Onsager's bound for 35 ions in an anisotropic harmonic trap

35 classical point ions move in three dimensions: 20 of kind A (charge q = 1) and 15 of kind B (charge q = 4). A pair at distance r has the energy qq′/r, and the trap gives each particle q(x² + 2y² + 16z²)/2. Enclose the lowest energy E₀.

Bounds are rounded outwards (lower ones down, upper ones up), and the balanced spring constants down. Gaps come from the printed bounds.

Onsager's idea is to smear each charge over a ball of radius a. By Newton's theorem that can only lower the repulsions, and it adds the self-energy 3q²/(5a). The result is a charged fluid, whose energy is convex in its density, so it can't lie below the fluid's equilibrium.

The fluid. A uniform ellipsoid with charge Q = 80 cancels the trap if its semi-axes have the product 3Q/19 = 240/19 and its depolarizing factors are 1/19, 2/19 and 16/19. The semi-axes X, Y, Z = 6.16443, 3.80882, 0.538 balance spring constants of 0.99998, 1.99997, 15.99968, just below the true ones, which keeps the bound valid. Its energy is 0.9Q² R_F(X², Y², Z²) = 5760 × 0.298520 ≈ 1719.5, with Carlson's elliptic integral.

Smearing also raises a particle's trap energy by (19/10)qa². The two costs are least at a³ = (3/19)q, when the ball has the fluid's density, and then total 0.9q²/a. The table uses the unrounded a.
kind | a | cost each | cost in all
A | 0.5405 | 1.66515 | 33.3
B | 0.858 | 16.78366 | 251.8
Subtracting 285.1 gives E₀ ≥ 1434.4.

The best of 300 numerical descents gives 1434.4 ≤ E₀ ≤ 1452.0. Smearing adds 10.00 to each of its second moments Σqx², which the table compares with the fluid's.
axis | fluid's edge | farthest particle | fluid's moment | crystal's | smeared crystal's
x | 6.16 | 5.27 | 608.0 | 564.3 | 574.3
y | 3.81 | 3.13 | 232.1 | 201.8 | 211.8
z | 0.54 | 0.00 | 4.631 | 0 | 10.00

Overlapping balls account for under 0.1% of the gap (uncertified, from unrounded values): 8 AA pairs within 1.08, the closest at 0.94 (under 0.1%); 6 AB pairs within 1.40, the closest at 1.32 (under 0.1%) and 16 BB pairs within 1.72, the closest at 1.63 (under 0.1%). The rest is the smeared crystal's energy above the fluid's. Relative to the correlation energy, 267.5, by which the crystal undercuts the 1719.5 of the fluid, the gap is 6.6%. Other shapes, each at its best size, do no better:
smearing | lower bound | gap
hollow spheres | 1420.1 | 12%
Gaussian clouds | 1424.7 | 10%
balls of one radius, 0.801 | 1427.1 | 9.3%

By the virial theorem the trap holds a third of E₀, so in any ground state its energy is between 478.1 and 484.0.